# Anderson's bound from overlapping clusters, with boundary terms: 9 electrons in 6 orbitals of NSe at 2.25 Å

NSe, with its nuclei 2.25 Å apart along z. We keep 9 electrons in 6 atom-centred combinations of ROHF/def2-SVP orbitals of the doublet, and freeze the other 32. They are 1 = s(Se), 2 = s(N), 3 = px(Se), 4 = py(N), 5 = py(Se), 6 = px(N). Only the Coulomb integrals (pp|qq) and the larger exchange integrals (pq|pq) are kept, and the mean field of the others is included in h. Off-diagonal elements of h that are smaller than 40 millihartree are dropped.

H = Σ h_pq E_pq + ½ Σ (pq|rs) (E_pq E_rs − δ_qr E_ps), where E_pq = a†_p↑ a_q↑ + a†_p↓ a_q↓. It is defined by these rounded integrals, in units of 5 millihartree, with h_pq = h_qp and (pq|rs) = (qp|rs) = (rs|pq). Any others are zero.
h11 = −678, h22 = −720, h33 = −572, h44 = −653, h55 = −572, h66 = −656, h36 = −8, h45 = −9
(11|11) = 98, (11|22) = 39, (11|33) = 86, (11|44) = 43, (11|55) = 86, (11|66) = 43, (22|22) = 150, (22|33) = 39, (22|44) = 134, (22|55) = 40, (22|66) = 134, (33|33) = 85, (33|44) = 43, (33|55) = 75, (33|66) = 43, (44|44) = 143, (44|55) = 44, (44|66) = 130, (55|55) = 84, (55|66) = 44, (66|66) = 145
(13|13) = 19, (15|15) = 19, (24|24) = 25, (26|26) = 25, (46|46) = 7

Proved bounds are rounded outwards, and the gaps between them come from the printed numbers. Means, estimates and other approximate numbers below are rounded one at a time, so a list of them can miss its exact total in the last digit, and one that shows as zero may just be small. The bounds and gains that are used to compare choices come from unrounded coefficients, so a proof with rounded ones can differ from them. Choices that are combined are tuned again together, so their gains do not simply add.

The aim is to bound the lowest energy E of 9 electrons from below. If H is a sum of terms H_c on small clusters, and each has the lowest level e_c, then every H_c − e_c is a sum of squares, and E ≥ Σ e_c. Let z1 = E_11 − 1 be the excess of electrons in orbital 1, S1 its spin, T12 = E_12 + E_21 a hop and P12 = (E_12² + E_21²)/2 a pair hop, and so on.

## A trial state

For an upper bound use a Gutzwiller state ψ. Start from the determinant with these molecular orbitals, given as unnormalized combinations of orbitals 1 to 6:
two electrons in each of (1, 0, 0, 0, 0, 0), (0, 1, 0, 0, 0, 0), (0, 0, 10, 0, 0, 1) and (0, 0, 0, 7, 20, 0)
one up electron in (0, 0, −1, 0, 0, 10)
Expand it in occupations of the original orbitals, and multiply each term by g_p for every doubly occupied p, with g = (1, 1, 1, 0.35, 0.35, 1).
Summing exactly over its determinants gives ⟨z⟩ ≈ (1.00, 1.00, 0.99, −0.33, 0.33, 0.01) and E ≤ −3453.78.

## Making H short-ranged

Choose a few clusters so that every hop and exchange integral lies in one, preferring those whose couplings are strong and share an orbital: A = {1, 3, 5}, B = {2, 3, 6}, C = {2, 4, 5} and D = {2, 4, 6}. We allow at most four clusters of three orbitals, and stop sooner if an extra one would add little in that respect.
In terms of the z, H has the constant −2875.5, the linear terms −351 z1 − 284 z2 − 253 z3 − 203.5 z4 − 250.5 z5 − 205.5 z6, and the repulsion ½ Σ J_pq z_p z_q, with J_pq = (pp|qq) − ½ (pq|pq) for p ≠ q and J_pp = (pp|pp). An exchange integral also contributes (pq|pq)(P_pq − 2 S_p·S_q). The repulsion reaches beyond the clusters, so split it into a part that fits inside them and a long-ranged part W(z) that is a sum of squares when the charges add up to zero. The more is kept inside, the less is lost with W. Tuned numerically for clusters that share each term equally, and rounded, the part inside is
−50.5 z1² + 47.3 z2² + 25.4 z3² + 6.3 z4² + 24.3 z5² + 18.4 z6² − 11.6 z1 z3 − 12.8 z1 z5 + 13.5 z2 z3 + 32.5 z2 z4 + 11.8 z2 z5 + 41 z2 z6 + 42.6 z3 z5 + 1.8 z3 z6 − 5.4 z4 z5 + 8.8 z4 z6
Exact elimination shows that the rest, W, is nonnegative for charges that add up to zero. So W(z − m) ≥ 0 for m = (1, 1, 1, −0.3, 0.3, 0), which is near ⟨z⟩ and has the same sum as z. Dropping that square leaves W(z) − W(z − m), which has at most a constant and terms that are linear in z. Since Σ z = 3, we can also take a tuned chemical potential μ = −20.9 from every linear term and put it in the constant, which matters because the number of electrons in a cluster is not fixed. Then
H ≥ −3230.585 + 9.89 z1 − 161.44 z2 − 87.48 z3 − 31.9 z4 − 83.9 z5 − 42.01 z6 − 50.5 z1² + 47.3 z2² + 25.4 z3² + 6.3 z4² + 24.3 z5² + 18.4 z6² − 11.6 z1 z3 − 12.8 z1 z5 + 13.5 z2 z3 + 32.5 z2 z4 + 11.8 z2 z5 + 41 z2 z6 + 42.6 z3 z5 + 1.8 z3 z6 − 5.4 z4 z5 + 8.8 z4 z6 − 38 S1·S3 + 19 P13 − 38 S1·S5 + 19 P15 − 50 S2·S4 + 25 P24 − 50 S2·S6 + 25 P26 − 8 T36 − 9 T45 − 14 S4·S6 + 7 P46

## Equal shares

Divide each term about equally among the clusters that contain it:
HA = 9.89 z1 − 43.7 z3 − 42 z5 − 50.5 z1² + 12.7 z3² + 12.2 z5² − 11.6 z1 z3 − 38 S1·S3 + 19 P13 − 12.8 z1 z5 − 38 S1·S5 + 19 P15 + 42.6 z3 z5
HB = −53.8 z2 − 43.78 z3 − 21 z6 + 15.8 z2² + 12.7 z3² + 9.2 z6² + 13.5 z2 z3 + 20.5 z2 z6 − 25 S2·S6 + 12.5 P26 + 1.8 z3 z6 − 8 T36
HC = −53.8 z2 − 15.9 z4 − 41.9 z5 + 15.8 z2² + 3.1 z4² + 12.1 z5² + 16.3 z2 z4 − 25 S2·S4 + 12.5 P24 + 11.8 z2 z5 − 5.4 z4 z5 − 9 T45
HD = −53.84 z2 − 16 z4 − 21.01 z6 + 15.7 z2² + 3.2 z4² + 9.2 z6² + 16.2 z2 z4 − 25 S2·S4 + 12.5 P24 + 20.5 z2 z6 − 25 S2·S6 + 12.5 P26 + 8.8 z4 z6 − 14 S4·S6 + 7 P46

| cluster | lowest level, rounded down, with its three best numbers of electrons |
| --- | --- |
| A | −83.21 with 4 (singlet); −83.21 with 5 (doublet); −83.21 with 6 (singlet) |
| B | −57.8 with 4 (singlet); −57.83 with 5 (doublet); −45.08 with 6 (singlet) |
| C | −59.34 with 4 (singlet); −59.28 with 5 (doublet); −57.9 with 6 (singlet) |
| D | −37.16 with 3 (doublet); −41.64 with 4 (triplet); −34.74 with 5 (doublet) |

So E ≥ −3230.585 − 83.21 − 57.83 − 59.34 − 41.64 = −3472.605.

## Where the clusters disagree

The bound can be low because we dropped a square, or because the separate ground states of the clusters fail to fit together into one state of all the electrons. To fit, they must at least agree about the orbitals that they share. We compare seven types of operator on those orbitals: charges, squared charges, products of charges, hops, spin couplings, pair hops and hops times charges, by which we mean (z_p + z_q) T_pq. The lowest levels are tied in A, so there we pick one of the ground states. Here are the means in those ground states, for up to three operators of each type, on which they differ most.

| operator | in each cluster | in ψ |
| --- | --- | --- |
| z2 | 1.00 in B, 0.93 in C, 1.00 in D | 1.00 |
| z4 | −0.61 in C, 0.00 in D | −0.33 |
| z5 | 0.00 in A, 0.69 in C | 0.33 |
| z4² | 0.71 in C, 0.00 in D | 0.34 |
| z5² | 0.00 in A, 0.71 in C | 0.34 |
| z6² | 0.07 in B, 0.00 in D | 0.01 |
| z2 z4 | −0.69 in C, 0.00 in D | −0.33 |
| P24 | −0.31 in C, 0.00 in D | 0.00 |
| z2 z6 | 0.07 in B, 0.00 in D | 0.01 |

Adding x times an operator to one cluster and taking it from another leaves the sum unchanged. To first order it raises the bound by x times the difference of the means, so it should be added where its mean is larger. But that holds only until another level of a cluster becomes its lowest, which can be almost at once, as tuning μ tends to leave two levels nearly tied. So the means are only a guide. Even operators that aren't in H can be moved.

Here is the bound when some types of operator may be moved in the best way, with μ and the split of the repulsion tuned again each time (computed, not proved). With exactly equal shares it is about −3472.43, and all the types together would give about −3460.79. To find which of them matter, add them one at a time, best first. Stop at four, or once all the rest would gain less than 1 millihartree or 8% of the remaining gap to the upper bound. Besides rounding, two things can make a proof fall short of these bounds: its tuning favours small coefficients, and leaves W a safety margin.

Alone: charges, −3461.86; squared charges, −3469.69; products of charges, −3468.98; hops, −3472.43; spin couplings, −3472.43; pair hops, −3470.15; hops times charges, −3472.43. Take the charges.

Adding next: squared charges, −3461.27; products of charges, −3461.83; hops, −3461.86; spin couplings, −3461.86; pair hops, −3461.42; hops times charges, −3461.86. Take the squared charges.

## A second bound

Tuned again for that choice, and rounded, the part inside is
11.3 z1² + 11.8 z2² + 62.4 z3² + 8.4 z4² + 60.9 z5² + 9.4 z6² + 112.9 z1 z3 + 111.6 z1 z5 − 3.9 z2 z3 − 4.6 z2 z4 − 3.9 z2 z5 − 4.6 z2 z6 + 113.9 z3 z5 + 0.5 z4 z6
Exact elimination shows that the new W is also nonnegative for charges that add up to zero. With the same m, and μ = −19.1,
H ≥ −2986.658 − 277.33 z1 − 81.26 z2 − 291.77 z3 + 3.04 z4 − 286.04 z5 + 1.1 z6 + 11.3 z1² + 11.8 z2² + 62.4 z3² + 8.4 z4² + 60.9 z5² + 9.4 z6² + 112.9 z1 z3 + 111.6 z1 z5 − 3.9 z2 z3 − 4.6 z2 z4 − 3.9 z2 z5 − 4.6 z2 z6 + 113.9 z3 z5 + 0.5 z4 z6 − 38 S1·S3 + 19 P13 − 38 S1·S5 + 19 P15 − 50 S2·S4 + 25 P24 − 50 S2·S6 + 25 P26 − 8 T36 − 9 T45 − 14 S4·S6 + 7 P46

Letting the charges and squared charges move, and rounding, gives
HA = −277.33 z1 − 233.2 z3 − 227.8 z5 + 11.3 z1² + 6.4 z3² + 2.3 z5² + 112.9 z1 z3 − 38 S1·S3 + 19 P13 + 111.6 z1 z5 − 38 S1·S5 + 19 P15 + 113.9 z3 z5
HB = −16.1 z2 − 58.57 z3 − 1.8 z6 + 3.9 z2² + 56 z3² + 7.1 z6² − 3.9 z2 z3 − 2.3 z2 z6 − 25 S2·S6 + 12.5 P26 − 8 T36
HC = −38 z2 − 3.2 z4 − 58.24 z5 + 3.9 z2² + 5.7 z4² + 58.6 z5² − 2.3 z2 z4 − 25 S2·S4 + 12.5 P24 − 3.9 z2 z5 − 9 T45
HD = −27.16 z2 + 6.24 z4 + 2.9 z6 + 4 z2² + 2.7 z4² + 2.3 z6² − 2.3 z2 z4 − 25 S2·S4 + 12.5 P24 − 2.3 z2 z6 − 25 S2·S6 + 12.5 P26 + 0.5 z4 z6 − 14 S4·S6 + 7 P46

| cluster | lowest level, rounded down, with its three best numbers of electrons |
| --- | --- |
| A | −379.99 with 4 (singlet); −379.93 with 5 (doublet); −379.93 with 6 (singlet) |
| B | −23.22 with 4 (singlet); −23.24 with 5 (doublet); −15.67 with 6 (singlet) |
| C | −44.94 with 4 (singlet); −44.97 with 5 (doublet); −37.44 with 6 (singlet) |
| D | −26.72 with 2 (singlet); −26.67 with 3 (doublet); −26.68 with 4 (singlet) |

So E ≥ −2986.658 − 379.99 − 23.24 − 44.97 − 26.72 = −3461.578.

The lower bound is at most 7.80 below the upper bound. Evaluating each nonnegative part in ψ shows where that slack lies.

| part | slack |
| --- | --- |
| the dropped square W(z − m) | 0.05 |
| cluster A, above its lowest level | 0.84 |
| cluster B, above its lowest level | 3.08 |
| cluster C, above its lowest level | 0.61 |
| cluster D, above its lowest level | 3.21 |
| rounding of the total and of the rows above | 0.01 |

## Result

So, rounding outwards, −3461.58 ≤ E ≤ −3453.78 is proved for this Hamiltonian. The window is 7.80 wide (about 39 millihartree). Diagonalizing in floating point gives E ≈ −3456.74, which isn't part of the proof.

# The same method for 4 electrons in 5 orbitals of methylborane with its C–H5 bond stretched to 2.10 Å

Methylborane (CH₅B, SMILES CB), with its C–H5 bond stretched from 1.09 to 2.10 Å. Bond lengths in Å: C–B 1.56. We keep 4 electrons in 5 atom-centred combinations of RHF/cc-pVDZ orbitals, and freeze the other 12. They are 1 = sp(C→B), 2 = sp(B→C), 3 = sp(C→H5), 4 = s(H5), 5 = p(B). Only the Coulomb integrals (pp|qq) and the larger exchange integrals (pq|pq) are kept, and the mean field of the others is included in h. Off-diagonal elements of h that are smaller than 40 millihartree are dropped.

H = Σ h_pq E_pq + ½ Σ (pq|rs) (E_pq E_rs − δ_qr E_ps), where E_pq = a†_p↑ a_q↑ + a†_p↓ a_q↓. It is defined by these rounded integrals, in units of 10 millihartree, with h_pq = h_qp and (pq|rs) = (qp|rs) = (rs|pq). Any others are zero.
h11 = −179, h22 = −125, h33 = −161, h44 = −120, h55 = −107, h12 = −41, h13 = −4, h34 = −10, h35 = −5
(11|11) = 82, (11|22) = 47, (11|33) = 59, (11|44) = 24, (11|55) = 34, (22|22) = 63, (22|33) = 34, (22|44) = 19, (22|55) = 48, (33|33) = 62, (33|44) = 30, (33|55) = 28, (44|44) = 62, (44|55) = 17, (55|55) = 48
(13|13) = 6, (25|25) = 5

The aim is to bound the lowest energy E of 4 electrons from below.

## A trial state

For an upper bound use a Gutzwiller state ψ. Start from the determinant with these molecular orbitals, given as unnormalized combinations of orbitals 1 to 5:
two electrons in each of (50, 45, 3, −1, 0) and (1, 0, 20, 50, 3)
Expand it in occupations of the original orbitals, and multiply each term by g_p for every doubly occupied p, with g = (0.95, 0.8, 1, 0.25, 0.7).
Summing exactly over its determinants gives ⟨z⟩ ≈ (0.16, −0.16, −0.10, 0.09, −0.98) and E ≤ −457.51.

## Making H short-ranged

Choose a few clusters so that every hop and exchange integral lies in one, preferring those whose couplings are strong and share an orbital: A = {1, 2, 3}, B = {1, 2, 5}, C = {1, 3, 4} and D = {1, 3, 5}. We allow at most four clusters of three orbitals, and stop sooner if an extra one would add little in that respect.
In terms of the z, H has the constant −357.5, the linear terms 23 z1 + 52 z2 + 18 z3 + z4 + 41.5 z5, and the repulsion ½ Σ J_pq z_p z_q, with J_pq = (pp|qq) − ½ (pq|pq) for p ≠ q and J_pp = (pp|pp). An exchange integral also contributes (pq|pq)(P_pq − 2 S_p·S_q). The repulsion reaches beyond the clusters, so split it into a part that fits inside them and a long-ranged part W(z) that is a sum of squares when the charges add up to zero. Tuned numerically for clusters that share each term equally, and rounded, the part inside is
2.4 z1² − 1.1 z2² + 11.8 z3² + 28.9 z4² + 8.9 z5² − 24 z1 z2 + 7.8 z1 z3 + 1.5 z1 z4 − 3.7 z1 z5 − 10 z2 z3 + 11.5 z2 z5 + 10.2 z3 z4 − 5.3 z3 z5
Exact elimination shows that the rest, W, is nonnegative for charges that add up to zero. So W(z − m) ≥ 0 for m = (0.2, −0.2, −0.1, 0.1, −1), which is near ⟨z⟩ and has the same sum as z. Dropping that square leaves W(z) − W(z − m), which has at most a constant and terms that are linear in z. Since Σ z = −1, we can also take a tuned chemical potential μ = −13.3 from every linear term and put it in the constant, which matters because the number of electrons in a cluster is not fixed. Then
H ≥ −360.199 − 2.73 z1 + 29.96 z2 − 3.02 z3 − 3.56 z4 + 23.71 z5 + 2.4 z1² − 1.1 z2² + 11.8 z3² + 28.9 z4² + 8.9 z5² − 24 z1 z2 + 7.8 z1 z3 + 1.5 z1 z4 − 3.7 z1 z5 − 10 z2 z3 + 11.5 z2 z5 + 10.2 z3 z4 − 5.3 z3 z5 − 41 T12 − 4 T13 − 12 S1·S3 + 6 P13 − 10 S2·S5 + 5 P25 − 10 T34 − 5 T35

## Equal shares

Divide each term about equally among the clusters that contain it:
HA = −0.7 z1 + 15 z2 − z3 + 0.6 z1² − 0.6 z2² + 3.9 z3² − 12 z1 z2 − 20.5 T12 + 2.6 z1 z3 − 1.3 T13 − 4 S1·S3 + 2 P13 − 10 z2 z3
HB = −0.7 z1 + 14.96 z2 + 11.9 z5 + 0.6 z1² − 0.5 z2² + 4.5 z5² − 12 z1 z2 − 20.5 T12 − 1.9 z1 z5 + 11.5 z2 z5 − 10 S2·S5 + 5 P25
HC = −0.7 z1 − z3 − 3.56 z4 + 0.6 z1² + 3.9 z3² + 28.9 z4² + 2.6 z1 z3 − 1.3 T13 − 4 S1·S3 + 2 P13 + 1.5 z1 z4 + 10.2 z3 z4 − 10 T34
HD = −0.63 z1 − 1.02 z3 + 11.81 z5 + 0.6 z1² + 4 z3² + 4.4 z5² + 2.6 z1 z3 − 1.4 T13 − 4 S1·S3 + 2 P13 − 1.8 z1 z5 − 5.3 z3 z5 − 5 T35

| cluster | lowest level, rounded down, with its three best numbers of electrons |
| --- | --- |
| A | −37.8 with 2 (singlet); −37.75 with 3 (doublet); −32.72 with 4 (singlet) |
| B | −30.25 with 1 (doublet); −43.05 with 2 (singlet); −37.81 with 3 (doublet) |
| C | −10.53 with 2 (singlet); −11.98 with 3 (doublet); −12.04 with 4 (singlet) |
| D | −10.11 with 1 (doublet); −10.09 with 2 (triplet); −8.95 with 3 (doublet) |

So E ≥ −360.199 − 37.8 − 43.05 − 12.04 − 10.11 = −463.199.

## Where the clusters disagree

The bound can be low because we dropped a square, or because the separate ground states of the clusters fail to fit together into one state of all the electrons. Here are the means in those ground states, for up to three operators of each type, on which they differ most.

| operator | in each cluster | in ψ |
| --- | --- | --- |
| z1 | 0.45 in A, 0.02 in B, 0.99 in C, −0.76 in D | 0.16 |
| z2 | −0.48 in A, −0.04 in B | −0.16 |
| z3 | −0.97 in A, −0.05 in C, −0.29 in D | −0.10 |
| z1² | 0.57 in A, 0.44 in B, 0.99 in C, 0.76 in D | 0.45 |
| z2² | 0.58 in A, 0.44 in B | 0.45 |
| z3² | 0.98 in A, 0.27 in C, 0.29 in D | 0.23 |
| z1 z2 | −0.56 in A, −0.42 in B | −0.45 |
| T12 | 1.73 in A, 1.96 in B | 1.95 |
| S1·S2 | −0.31 in A, −0.42 in B | −0.41 |
| P12 | 0.32 in A, 0.43 in B | 0.42 |
| z1 z3 | −0.47 in A, −0.06 in C, 0.05 in D | −0.02 |
| T13 | 0.32 in A, 0.22 in C, 0.82 in D | 0.13 |
| P13 | −0.08 in A, −0.01 in C, 0.00 in D | 0.00 |
| (z1 + z3) T13 | −0.10 in A, 0.18 in C, −0.82 in D | 0.01 |
| z1 z5 | −0.04 in B, 0.71 in D | −0.16 |
| T15 | 0.00 in B, 0.22 in D | 0.00 |
| P15 | −0.09 in B, 0.00 in D | 0.00 |
| (z1 + z5) T15 | 0.00 in B, −0.22 in D | 0.00 |

Here is the bound when some types of operator may be moved in the best way, with μ and the split of the repulsion tuned again each time (computed, not proved). With exactly equal shares it is about −462.98, and all the types together would give about −458.30.

Alone: charges, −459.60; squared charges, −461.75; products of charges, −461.89; hops, −462.63; spin couplings, −462.64; pair hops, −462.43; hops times charges, −462.87. Take the charges.

Adding next: squared charges, −459.40; products of charges, −459.57; hops, −459.50; spin couplings, −459.57; pair hops, −459.49; hops times charges, −459.54. Take the squared charges.

Adding next: products of charges, −459.34; hops, −459.21; spin couplings, −459.17; pair hops, −459.29; hops times charges, −459.33. Take the spin couplings.

Adding next: products of charges, −459.12; hops, −458.63; pair hops, −459.12; hops times charges, −459.12. Take the hops.

## A second bound

Tuned again for that choice, and rounded, the part inside is
10.6 z1² + 14.9 z2² + 4.1 z3² + 28.5 z4² + 9.5 z5² + 0.1 z1 z2 − 1.3 z1 z3 − 8.9 z1 z4 − 10.9 z1 z5 − 9.4 z2 z3 + 14.5 z2 z5 + 0.6 z3 z4 − 13.4 z3 z5
Exact elimination shows that the new W is also nonnegative for charges that add up to zero. With the same m, and μ = −18.4,
H ≥ −353.264 − 3.16 z1 + 39.7 z2 − 4.66 z3 + 2.74 z4 + 31.24 z5 + 10.6 z1² + 14.9 z2² + 4.1 z3² + 28.5 z4² + 9.5 z5² + 0.1 z1 z2 − 1.3 z1 z3 − 8.9 z1 z4 − 10.9 z1 z5 − 9.4 z2 z3 + 14.5 z2 z5 + 0.6 z3 z4 − 13.4 z3 z5 − 41 T12 − 4 T13 − 12 S1·S3 + 6 P13 − 10 S2·S5 + 5 P25 − 10 T34 − 5 T35

Letting the charges, squared charges, spin couplings and hops move, and rounding, gives
HA = 4.3 z1 + 15 z2 − 1.5 z3 − 0.4 z1² − 4 z2² + 0.5 z3² + 0.1 z1 z2 − 24.7 T12 + 25.7 S1·S2 − 0.4 z1 z3 − 3.4 T13 − 10.2 S1·S3 + 2 P13 − 9.4 z2 z3
HB = −2.5 z1 + 24.7 z2 + 15.2 z5 + 10.5 z1² + 18.9 z2² + 7.9 z5² − 16.3 T12 − 25.7 S1·S2 − 5.5 z1 z5 − 4 S1·S5 + 14.5 z2 z5 − 10 S2·S5 + 5 P25
HC = 0.4 z1 + 7.7 z3 + 2.74 z4 + 0.5 z1² + 1.3 z3² + 28.5 z4² − 0.4 z1 z3 − 0.5 T13 − 1.6 S1·S3 + 2 P13 − 8.9 z1 z4 + 0.6 z3 z4 − 10 T34
HD = −5.36 z1 − 10.86 z3 + 16.04 z5 + 2.3 z3² + 1.6 z5² − 0.5 z1 z3 − 0.1 T13 − 0.2 S1·S3 + 2 P13 − 5.4 z1 z5 + 4 S1·S5 − 13.4 z3 z5 − 5 T35

| cluster | lowest level, rounded down, with its three best numbers of electrons |
| --- | --- |
| A | −63.2 with 2 (singlet); −63.11 with 3 (doublet); −63.1 with 4 (singlet) |
| B | −15.52 with 1 (doublet); −16.63 with 2 (singlet); −16.62 with 3 (doublet) |
| C | −10.37 with 1 (doublet); −10.35 with 2 (singlet); −10.36 with 3 (doublet) |
| D | −15.53 with 4 (singlet); −15.54 with 5 (doublet); −15.58 with 6 (singlet) |

So E ≥ −353.264 − 63.2 − 16.63 − 10.37 − 15.58 = −459.044.

The lower bound is at most 1.54 below the upper bound.

| part | slack |
| --- | --- |
| the dropped square W(z − m) | 0.04 |
| cluster A, above its lowest level | 0.36 |
| cluster B, above its lowest level | 0.20 |
| cluster C, above its lowest level | 0.35 |
| cluster D, above its lowest level | 0.58 |
| rounding of the total and of the rows above | 0.01 |

## Result

So, rounding outwards, −459.05 ≤ E ≤ −457.51 is proved for this Hamiltonian. The window is 1.54 wide (about 15 millihartree). Diagonalizing in floating point gives E ≈ −457.96, which isn't part of the proof.

# The same method for 2 electrons in 8 orbitals of Na₂Ne as a straight Na–Ne–Na chain with spacing 2.50 Å

Na₂Ne, as a straight Na–Ne–Na chain with spacing 2.50 Å. It lies along z. We keep 2 electrons in 8 atom-centred combinations of RHF/6-31G orbitals, and freeze the other 30. They are 1 = s(Na1), 2 = s(Na3), 3 = px(Na1), 4 = py(Na1), 5 = px(Na3), 6 = py(Na3), 7 = pz(Na1), 8 = pz(Na3). Only the Coulomb integrals (pp|qq) and the larger exchange integrals (pq|pq) are kept, and the mean field of the others is included in h. Off-diagonal elements of h that are smaller than 30 millihartree are dropped.

H = Σ h_pq E_pq + ½ Σ (pq|rs) (E_pq E_rs − δ_qr E_ps), where E_pq = a†_p↑ a_q↑ + a†_p↓ a_q↓. It is defined by these rounded integrals, in units of 10 millihartree, with h_pq = h_qp and (pq|rs) = (qp|rs) = (rs|pq). Any others are zero.
h11 = −29, h22 = −29, h33 = −21, h44 = −21, h55 = −21, h66 = −21, h77 = −20, h88 = −20, h12 = −4, h17 = 3, h18 = 3, h27 = −3, h28 = −3
(11|11) = 22, (11|22) = 12, (11|33) = 18, (11|44) = 18, (11|55) = 10, (11|66) = 10, (11|77) = 17, (11|88) = 10, (22|22) = 22, (22|33) = 10, (22|44) = 10, (22|55) = 18, (22|66) = 18, (22|77) = 10, (22|88) = 17, (33|33) = 18, (33|44) = 15, (33|55) = 9, (33|66) = 9, (33|77) = 16, (33|88) = 9, (44|44) = 18, (44|55) = 9, (44|66) = 9, (44|77) = 16, (44|88) = 9, (55|55) = 18, (55|66) = 15, (55|77) = 9, (55|88) = 16, (66|66) = 18, (66|77) = 9, (66|88) = 16, (77|77) = 19, (77|88) = 8, (88|88) = 19
(13|13) = 4, (14|14) = 4, (17|17) = 3, (25|25) = 4, (26|26) = 4, (28|28) = 3

The aim is to bound the lowest energy E of 2 electrons from below.

## A trial state

For an upper bound use a Gutzwiller state ψ. Start from the determinant with these molecular orbitals, given as unnormalized combinations of orbitals 1 to 8:
two electrons in (1, 1, 0, 0, 0, 0, 0, 0)
Expand it in occupations of the original orbitals, and multiply each term by g_p for every doubly occupied p, with g = (0.6, 0.6, 1, 1, 1, 1, 1, 1).
Summing exactly over its determinants gives ⟨z⟩ ≈ (0.00, 0.00, −1.00, −1.00, −1.00, −1.00, −1.00, −1.00) and E ≤ −50.41.

## Making H short-ranged

Choose a few clusters so that every hop and exchange integral lies in one, preferring those whose couplings are strong and share an orbital: A = {1, 2, 7}, B = {1, 2, 8}, C = {1, 3, 4}, D = {1, 3, 7}, F = {1, 4, 7} and G = {2, 5, 6}. We allow at most six clusters of three orbitals, and stop sooner if an extra one would add little in that respect.
In terms of the z, H has the constant 159, the linear terms 71.5 z1 + 71.5 z2 + 72 z3 + 72 z4 + 72 z5 + 72 z6 + 73 z7 + 73 z8, and the repulsion ½ Σ J_pq z_p z_q, with J_pq = (pp|qq) − ½ (pq|pq) for p ≠ q and J_pp = (pp|pp). An exchange integral also contributes (pq|pq)(P_pq − 2 S_p·S_q). The repulsion reaches beyond the clusters, so split it into a part that fits inside them and a long-ranged part W(z) that is a sum of squares when the charges add up to zero. Tuned numerically for clusters that share each term equally, and rounded, the part inside is
2.9 z1² + 3.2 z2² − 0.7 z3² − 0.7 z4² + 2.4 z7² + z8² − 0.7 z1 z2 + 1.2 z1 z3 + 1.2 z1 z4 + 0.9 z1 z7 − 0.4 z1 z8 + 0.6 z2 z5 + 0.6 z2 z6 − 0.6 z2 z7 + 0.3 z2 z8 − 1.2 z3 z4 + 1.5 z3 z7 + 1.5 z4 z7 − 2.9 z5 z6
Exact elimination shows that the rest, W, is nonnegative for charges that add up to zero. So W(z − m) ≥ 0 for m = (0, 0, −1, −1, −1, −1, −1, −1), which is near ⟨z⟩ and has the same sum as z. Dropping that square leaves W(z) − W(z − m), which has at most a constant and terms that are linear in z. Since Σ z = −6, we can also take a tuned chemical potential μ = −12.1 from every linear term and put it in the constant, which matters because the number of electrons in a cluster is not fixed. Then
H ≥ 3.5 + 9 z1 + 7 z2 + 7 z3 + 7 z4 + 5.2 z5 + 5.2 z6 + 15.9 z7 + 10.1 z8 + 2.9 z1² + 3.2 z2² − 0.7 z3² − 0.7 z4² + 2.4 z7² + z8² − 0.7 z1 z2 + 1.2 z1 z3 + 1.2 z1 z4 + 0.9 z1 z7 − 0.4 z1 z8 + 0.6 z2 z5 + 0.6 z2 z6 − 0.6 z2 z7 + 0.3 z2 z8 − 1.2 z3 z4 + 1.5 z3 z7 + 1.5 z4 z7 − 2.9 z5 z6 − 4 T12 − 8 S1·S3 + 4 P13 − 8 S1·S4 + 4 P14 + 3 T17 − 6 S1·S7 + 3 P17 + 3 T18 − 8 S2·S5 + 4 P25 − 8 S2·S6 + 4 P26 − 3 T27 − 3 T28 − 6 S2·S8 + 3 P28

## Equal shares

Divide each term about equally among the clusters that contain it:
HA = 1.8 z1 + 2.3 z2 + 5.3 z7 + 0.6 z1² + 1.1 z2² + 0.8 z7² − 0.3 z1 z2 − 2 T12 + 0.3 z1 z7 + T17 − 2 S1·S7 + P17 − 0.6 z2 z7 − 3 T27
HB = 1.8 z1 + 2.3 z2 + 10.1 z8 + 0.6 z1² + 1.1 z2² + z8² − 0.4 z1 z2 − 2 T12 − 0.4 z1 z8 + 3 T18 + 0.3 z2 z8 − 3 T28 − 6 S2·S8 + 3 P28
HC = 1.8 z1 + 3.5 z3 + 3.5 z4 + 0.6 z1² − 0.3 z3² − 0.3 z4² + 0.6 z1 z3 − 4 S1·S3 + 2 P13 + 0.6 z1 z4 − 4 S1·S4 + 2 P14 − 1.2 z3 z4
HD = 1.8 z1 + 3.5 z3 + 5.3 z7 + 0.6 z1² − 0.4 z3² + 0.8 z7² + 0.6 z1 z3 − 4 S1·S3 + 2 P13 + 0.3 z1 z7 + T17 − 2 S1·S7 + P17 + 1.5 z3 z7
HF = 1.8 z1 + 3.5 z4 + 5.3 z7 + 0.5 z1² − 0.4 z4² + 0.8 z7² + 0.6 z1 z4 − 4 S1·S4 + 2 P14 + 0.3 z1 z7 + T17 − 2 S1·S7 + P17 + 1.5 z4 z7
HG = 2.4 z2 + 5.2 z5 + 5.2 z6 + z2² + 0.6 z2 z5 − 8 S2·S5 + 4 P25 + 0.6 z2 z6 − 8 S2·S6 + 4 P26 − 2.9 z5 z6

| cluster | lowest level, rounded down, with its three best numbers of electrons |
| --- | --- |
| A | −7.5 with 0 (singlet); −8.24 with 1 (doublet); −8.31 with 2 (singlet) |
| B | −12 with 0 (singlet); −12.41 with 1 (doublet); −12.44 with 2 (singlet) |
| C | −8.8 with 0 (singlet); −8.8 with 1 (doublet); −8.6 with 2 (singlet) |
| D | −7.2 with 0 (singlet); −7.27 with 1 (doublet); −7.27 with 2 (singlet) |
| F | −7.3 with 0 (singlet); −7.28 with 1 (doublet); −7.36 with 2 (singlet) |
| G | −13.5 with 0 (singlet); −13.3 with 1 (doublet); −13.27 with 2 (singlet) |

So E ≥ 3.5 − 8.31 − 12.44 − 8.8 − 7.27 − 7.36 − 13.5 = −54.18.

## Where the clusters disagree

The bound can be low because we dropped a square, or because the separate ground states of the clusters fail to fit together into one state of all the electrons. The lowest levels are tied in C, so there we pick one of the ground states. Here are the means in those ground states, for up to three operators of each type, on which they differ most.

| operator | in each cluster | in ψ |
| --- | --- | --- |
| z1 | −0.08 in A, −0.13 in B, −1.00 in C, −0.12 in D, 0.32 in F | 0.00 |
| z2 | −0.03 in A, 0.09 in B, −1.00 in G | 0.00 |
| z4 | −1.00 in C, −0.37 in F | −1.00 |
| z1² | 0.39 in A, 0.32 in B, 1.00 in C, 0.12 in D, 0.96 in F | 0.26 |
| z2² | 0.40 in A, 0.34 in B, 1.00 in G | 0.26 |
| z7² | 0.89 in A, 0.88 in D, 0.96 in F | 1.00 |
| T12 | 1.83 in A, 1.77 in B | 1.76 |
| S1·S2 | −0.41 in A, −0.49 in B | −0.55 |
| P12 | 0.34 in A, 0.29 in B | 0.26 |
| (z1 + z2) T12 | −0.11 in A, 0.01 in B | 0.00 |
| z1 z3 | 1.00 in C, 0.12 in D | 0.00 |
| z1 z4 | 1.00 in C, −0.95 in F | 0.00 |
| P14 | 0.00 in C, −0.89 in F | 0.00 |
| z1 z7 | 0.03 in A, 0.00 in D, −0.33 in F | 0.00 |
| T17 | 0.63 in A, −0.64 in D, −0.43 in F | 0.00 |
| S1·S7 | −0.04 in A, 0.00 in D, −0.03 in F | 0.00 |
| P17 | 0.02 in A, 0.00 in D, −0.11 in F | 0.00 |
| (z1 + z7) T17 | −0.34 in A, 0.64 in D, 0.00 in F | 0.00 |

Here is the bound when some types of operator may be moved in the best way, with μ and the split of the repulsion tuned again each time (computed, not proved). With exactly equal shares it is about −53.88, and all the types together would give about −51.48.

Alone: charges, −53.23; squared charges, −53.18; products of charges, −53.81; hops, −52.74; spin couplings, −53.65; pair hops, −53.86; hops times charges, −52.97. Take the hops.

Adding next: charges, −52.08; squared charges, −52.17; products of charges, −52.68; spin couplings, −52.73; pair hops, −52.63; hops times charges, −52.71. Take the charges.

Adding next: squared charges, −51.57; products of charges, −52.07; spin couplings, −52.06; pair hops, −52.00; hops times charges, −52.01. Take the squared charges.

## A second bound

Tuned again for that choice, and rounded, the part inside is
8 z1² + 3.4 z2² + 6.2 z3² + 6.2 z4² + 0.7 z5² + 0.7 z6² + 6.5 z7² + 1.4 z8² + 1.6 z1 z2 + 10.4 z1 z3 + 10.4 z1 z4 + 10 z1 z7 + 0.3 z1 z8 + z2 z5 + z2 z6 + 0.2 z2 z7 + 0.8 z2 z8 + 9.4 z3 z4 + 10.9 z3 z7 + 10.9 z4 z7 − 1.6 z5 z6
Exact elimination shows that the new W is also nonnegative for charges that add up to zero. With the same m, and μ = −12.3,
H ≥ 55.1 + 37.4 z1 + 9.3 z2 + 41 z3 + 41 z4 + 8.1 z5 + 8.1 z6 + 43.1 z7 + 11.1 z8 + 8 z1² + 3.4 z2² + 6.2 z3² + 6.2 z4² + 0.7 z5² + 0.7 z6² + 6.5 z7² + 1.4 z8² + 1.6 z1 z2 + 10.4 z1 z3 + 10.4 z1 z4 + 10 z1 z7 + 0.3 z1 z8 + z2 z5 + z2 z6 + 0.2 z2 z7 + 0.8 z2 z8 + 9.4 z3 z4 + 10.9 z3 z7 + 10.9 z4 z7 − 1.6 z5 z6 − 4 T12 − 8 S1·S3 + 4 P13 − 8 S1·S4 + 4 P14 + 3 T17 − 6 S1·S7 + 3 P17 + 3 T18 − 8 S2·S5 + 4 P25 − 8 S2·S6 + 4 P26 − 3 T27 − 3 T28 − 6 S2·S8 + 3 P28

Letting the hops, charges and squared charges move, and rounding, gives
HA = 6.7 z1 + 3 z2 + 10.7 z7 + 5.5 z1² + z2² + 2.6 z7² + 0.8 z1 z2 − 2.6 T12 + 3.3 z1 z7 + 3 T17 − 2 S1·S7 + P17 + 0.2 z2 z7 − 3 T27
HB = 2.2 z1 + 3.4 z2 + 11.1 z8 + 1.5 z1² + 1.5 z2² + 1.4 z8² + 0.8 z1 z2 − 1.4 T12 + 0.3 z1 z8 + 3 T18 + 0.8 z2 z8 − 3 T28 − 6 S2·S8 + 3 P28
HC = 10.8 z1 + 20.2 z3 + 20.2 z4 + 0.4 z1² + 3.1 z3² + 3.1 z4² + 5.2 z1 z3 − 4 S1·S3 + 2 P13 + 5.2 z1 z4 − 4 S1·S4 + 2 P14 + 9.4 z3 z4
HD = 8.9 z1 + 20.8 z3 + 16.2 z7 + 0.3 z1² + 3.1 z3² + 2 z7² + 5.2 z1 z3 − 4 S1·S3 + 2 P13 + 3.3 z1 z7 − 2 S1·S7 + P17 + 10.9 z3 z7
HF = 8.8 z1 + 20.8 z4 + 16.2 z7 + 0.3 z1² + 3.1 z4² + 1.9 z7² + 5.2 z1 z4 − 4 S1·S4 + 2 P14 + 3.4 z1 z7 − 2 S1·S7 + P17 + 10.9 z4 z7
HG = 2.9 z2 + 8.1 z5 + 8.1 z6 + 0.9 z2² + 0.7 z5² + 0.7 z6² + z2 z5 − 8 S2·S5 + 4 P25 + z2 z6 − 8 S2·S6 + 4 P26 − 1.6 z5 z6

| cluster | lowest level, rounded down, with its three best numbers of electrons |
| --- | --- |
| A | −11.47 with 1 (doublet); −11.49 with 2 (singlet); −9.24 with 3 (doublet) |
| B | −10.4 with 0 (singlet); −11.96 with 1 (doublet); −11.94 with 2 (singlet) |
| C | −24.8 with 0 (singlet); −24.8 with 1 (doublet); −24.72 with 2 (singlet) |
| D | −21.1 with 0 (singlet); −21.1 with 1 (doublet); −20.99 with 2 (singlet) |
| F | −21 with 0 (singlet); −21.1 with 1 (doublet); −21.27 with 2 (singlet) |
| G | −16.4 with 0 (singlet); −16.4 with 1 (doublet); −16.44 with 2 (singlet) |

So E ≥ 55.1 − 11.49 − 11.96 − 24.8 − 21.1 − 21.27 − 16.44 = −51.96.

The lower bound is at most 1.55 below the upper bound.

| part | slack |
| --- | --- |
| the dropped square W(z − m) | 0.05 |
| cluster A, above its lowest level | 0.31 |
| cluster B, above its lowest level | 0.37 |
| cluster C, above its lowest level | 0.11 |
| cluster D, above its lowest level | 0.18 |
| cluster F, above its lowest level | 0.25 |
| cluster G, above its lowest level | 0.28 |

## Result

So −51.96 ≤ E ≤ −50.41 is proved for this Hamiltonian. The window is 1.55 wide (about 16 millihartree). Diagonalizing in floating point gives E ≈ −51.23, which isn't part of the proof.